The best order of 5 unequal parallel dipoles in a linear harmonic trap

5 classical particles move on the x axis: 2 of kind A (moment q = 1, trap energy 0.5x²), 1 of kind B (moment q = 1, trap energy x²), 1 of kind C (moment q = 2, trap energy x²) and 1 of kind D (moment q = 3, trap energy 2x²). A pair at distance r adds qq′/r³. Find the order in the ground state, and enclose its energy E₀.

Bounds, including the cost of other orders, are rounded outwards (lower ones down, upper ones up), and the closest rival's energy down and its slack up. Percentages come from the printed bounds.

Clusters first. Write each trap energy as kx²/2. The k total 10, so Lagrange's identity bounds the trap energy below by Σ_pairs kk′r²/20, and each pair can be minimized alone.
pair | number | energy | best r | minimum
AA | 1 | (1/20)r² + 1/r³ | 1.974 | 0.3248
AB | 2 | (1/10)r² + 1/r³ | 1.719 | 0.4924
AC | 2 | (1/10)r² + 2/r³ | 1.974 | 0.6497
AD | 2 | (1/5)r² + 3/r³ | 1.864 | 1.1581
BC | 1 | (1/5)r² + 2/r³ | 1.719 | 0.9847
BD | 1 | (2/5)r² + 3/r³ | 1.623 | 1.7554
CD | 1 | (2/5)r² + 6/r³ | 1.864 | 2.3162
So E₀ ≥ 9.98. The sum of a triple's three such pair energies has the minimum (certified as below) ABA 1.529 (×1), ACA 1.994 (×1), ADA 2.979 (×1), ABC 2.525 (×2), ADB 4.025 (×2), ADC 4.762 (×2), BDC 6.232 (×1). Each pair lies in 3 triples, and dividing the total by 3 gives E₀ ≥ 11.78. The 5 clusters of 4, divided by 3, give 13.76.

In a fixed order each pair energy is convex in x′ − x, so it lies above its tangent at trial positions, a constant force 3qq′/r⁴. The particles then decouple. With G the net force on one from the others, minimizing kx²/2 − Gx gives E ≥ E_trial − Σ (kx − G)²/(2k) for that whole order. Take ABDCA at −2.37, −1.27, −0.07, 1.32, 2.58. For each later particle, a row gives the distance, the pair energy and the force on that particle.
A₁ | 1.1, 0.751315, 2.049 | 2.3, 0.246569, 0.3216 | 3.69, 0.039806, 0.0324 | 4.95, 0.008245, 0.005
B₂ | 1.2, 1.736111, 4.3403 | 2.59, 0.115115, 0.1333 | 3.85, 0.017523, 0.0137
D₃ | 1.39, 2.234122, 4.8218 | 2.65, 0.161207, 0.1825
C₄ | 1.26, 0.999812, 2.3805
particle | G | kx | slack
A₁ | −2.408 | −2.37 | 0.000722
B₂ | −2.4383 | −2.54 | 0.00259
D₃ | −0.3424 | −0.28 | 0.000487
C₄ | 2.607 | 2.64 | 0.000272
A₅ | 2.5817 | 2.58 | 1.45×10⁻⁶
The rows' pair energies sum to 1.045935 + 1.868749 + 2.395329 + 0.999812, and the trap adds 9.501750. The minimum for ABDCA is therefore in [15.8075, 15.8116].

trial for ABDCA | lower | upper | gap/E₀
equal spacing 1.2 from −2.4, matched to the equilibrium | 9.9 | 16.3 | 40%
equilibrium rounded to 0.1 | 15.755 | 15.822 | 0.42%
equilibrium rounded to 0.01 | 15.8075 | 15.8116 | 0.026%
equilibrium rounded to 0.001 | 15.811216 | 15.811276 | 0.00038%
Measured from the final upper bound, the cluster bounds leave 37%, 25% and 13%.

The closest rival, ACBDA, taken at −2.61, −1.35, −0.27, 0.89, 2.31, has the unbalanced forces 0.064, −0.078, 0.012, −0.028, 0.01, so it can't go below its energy less its slack, 15.9001 − 0.0038 = 15.8963. Certifying all 30 orders (up to reflection) at their equilibria, in interval arithmetic, took 0.05 s. The table has the lowest 14 and the highest two.
rank | order | spacings | E, at least
1 | ABDCA | 1.10, 1.20, 1.39, 1.26 | 15.811271
2 | ACBDA | 1.25, 1.08, 1.16, 1.42 | 15.8998
3 | AADBC | 1.07, 1.24, 1.17, 1.16 | 16.060
4 | AABDC | 1.06, 0.96, 1.16, 1.48 | 16.196
5 | ABDAC | 1.10, 1.19, 1.18, 1.13 | 16.652
6 | ABCDA | 1.08, 1.06, 1.33, 1.42 | 16.696
7 | ADBAC | 1.42, 1.14, 0.90, 1.11 | 16.88
8 | ABADC | 1.07, 0.89, 1.14, 1.47 | 17.22
9 | AADCB | 1.06, 1.24, 1.34, 1.12 | 17.40
10 | ADABC | 1.41, 1.13, 0.87, 1.13 | 17.43
11 | ACDAB | 1.25, 1.38, 1.17, 0.95 | 17.56
12 | AACDB | 1.04, 1.10, 1.33, 1.26 | 17.57
13 | AACBD | 1.04, 1.09, 1.03, 1.17 | 17.84
14 | ACADB | 1.23, 1.05, 1.14, 1.25 | 18.00
29 | BAACD | 0.91, 0.86, 1.00, 1.31 | 21.37
30 | BCAAD | 1.08, 0.99, 0.84, 1.11 | 21.60
The first equilibrium's energy is at most 15.811272. So 15.811271 ≤ E₀ ≤ 15.811272, and the ground state is ABDCA. Any inequivalent order costs at least 0.088 more, about 0.56% of E₀.